The head of the 1 ← 0 band of ¹³⁷Ba¹⁸O⁻

For the ²Σ⁺ state of ¹³⁷Ba¹⁸O⁻, with electron spin ignored, let ρ = r/(2.013 Å) > 0 be the scaled bond length and z = 1 − 1/ρ. At rotational quantum number J, in cm⁻¹,

H_J = 0.2615(−d²/dρ² + J(J + 1)/ρ²) + V, V = 304600z² − 210000z³ − 455000z⁴ − 540000z⁵ + 11000000z⁶.

The constant B = 0.2615 belongs to the reduced mass 15.908 u. V was fitted to CCSD(T)/def2-TZVPPD energies from 1.78 to 2.33 Å (rms error 2 cm⁻¹ about its unrounded minimum) and made to keep a single well outside that range; the rounded numbers define H_J.

Its eigenvalues are E(v, J), v = 0, 1, …. The R branch has lines R(J) = E(1, J + 1) − E(0, J). Find a J at which they stop rising and turn back, and prove it. All claims are about this model, not about experiment.

Bounds, including derived ones, are rounded outwards (lower ones down, upper ones up). Widths come from the rounded bounds, not all of which are printed.

An uncertified grid solution has rotational constants B₀ = 0.260883 and B₁ = 0.259644. With m = J + 1 the lines are then near 560.24 + 0.520527m − 0.001239m², highest at J ≈ 209.1. The centrifugal term −4Dm³, with D = 0.2615²/304600 = 2.24×10⁻⁷, moves this to 175.3, and the grid's own lines peak at J = 170. A proof needs opposite signs for

R(170) − R(169) = E(1, 171) − E(1, 170) − E(0, 170) + E(0, 169),
R(171) − R(170) = E(1, 172) − E(1, 171) − E(0, 171) + E(0, 170).

Upper bounds alone decide neither. Sharp lower bounds up to v = 1 need a rough one on v = 2. Sturm's theorem gives V ≥ 248000(z + 0.0038)² − 21 on z < 1. This Kratzer potential has the exact levels 248000·1.0038²·(1 − g/n²) − 21, with g = 248000/0.2615 = 948374.761 and n = v + ½ + √(g + (J + ½)²). Hence E(2, 169) ≥ 8548.7 (n = 990.986222), E(2, 170) ≥ 8632.4 (n = 991.158187), E(2, 171) ≥ 8716.6 (n = 991.331134) and E(2, 172) ≥ 8801.2 (n = 991.505061).

At J = 171, the 2 functions ρ^(1057 + k) exp(−1027ρ), k = 0, 1, have Ritz values θ = 7761.465, 8284.546, rounded up. The residuals (H − θᵢ)φᵢ of the Ritz vectors have the Gram matrix

G ≈ [35.00, −7.630; −7.630, 134.8].

The distances to 8716.6 are d = 955.1, 432.1. Lehmann's lower bounds are the eigenvalues of the matrix form of Temple's formula,

θᵢδᵢⱼ − Gᵢⱼ/√(dᵢdⱼ) ≈ [7761.427, 0.012; 0.012, 8284.233],

namely E(0, 171) ≥ 7761.427 and E(1, 171) ≥ 8284.233.

The table's first two rows take their upper bounds from ρ^1057 to ρ^1058, times exp(−1027ρ), and each later row adds one power at either end. Widths of enclosures are relative to 2B = 0.523, the spacing of lines near the band's origin. Bounds that are not printed are kept to 7 decimals. Lehmann's times leave out optimizing the Kratzer potential and the exponents.

lower bounds | width of E(0, 171) | width of E(1, 171) | R(170) − R(169) | R(171) − R(170) | time
Kratzer | 3980% | 10500% | [−76, 76] | [−76, 76] | 200 ms
Lehmann, 2 functions | 7.3% | 60% | [−0.42, 0.37] | [−0.36, 0.39] | 20 ms
Lehmann, 4 functions | 0.015% | 58% | [−0.31, 0.31] | [−0.31, 0.31] | 20 ms
Lehmann, 6 functions | 0.0012% | 0.022% | [0.00282, 0.00310] | [−0.00082, −0.00059] | 30 ms
Lehmann, 8 functions | 1.9×10⁻⁵% | 0.0010% | [0.002946, 0.002958] | [−0.000719, −0.000706] | 30 ms
Lehmann, 10 functions | 1.9×10⁻⁵% | 1.9×10⁻⁵% | [0.0029521, 0.0029525] | [−0.0007127, −0.0007122] | 40 ms

Both signs are first decided with 6 functions. The last row gives

J | E(0, J) | E(1, J + 1) | R(J)
169 | [7592.3549503, 7592.3549504] | [8200.1335515, 8200.1335516] | [607.7786011, 607.7786013]
170 | [7676.6761548, 7676.6761549] | [8284.4577083, 8284.4577084] | [607.7815534, 607.7815536]
171 | [7761.4418073, 7761.4418074] | [8369.2226483, 8369.2226485] | [607.7808409, 607.7808412]

So the R branch of ¹³⁷Ba¹⁸O⁻ turns back at J = 170, about 47.5 cm⁻¹ above the band's origin. The rigid estimate 209.1 is 39 lines too late, and the corrected one, 175.3, is 5 lines too late.

Gaps and ratios use the printed bounds unless stated. Intermediate decimals and uncertified values are each rounded from full precision, but the formula for the lines and both estimates of J use the printed constants.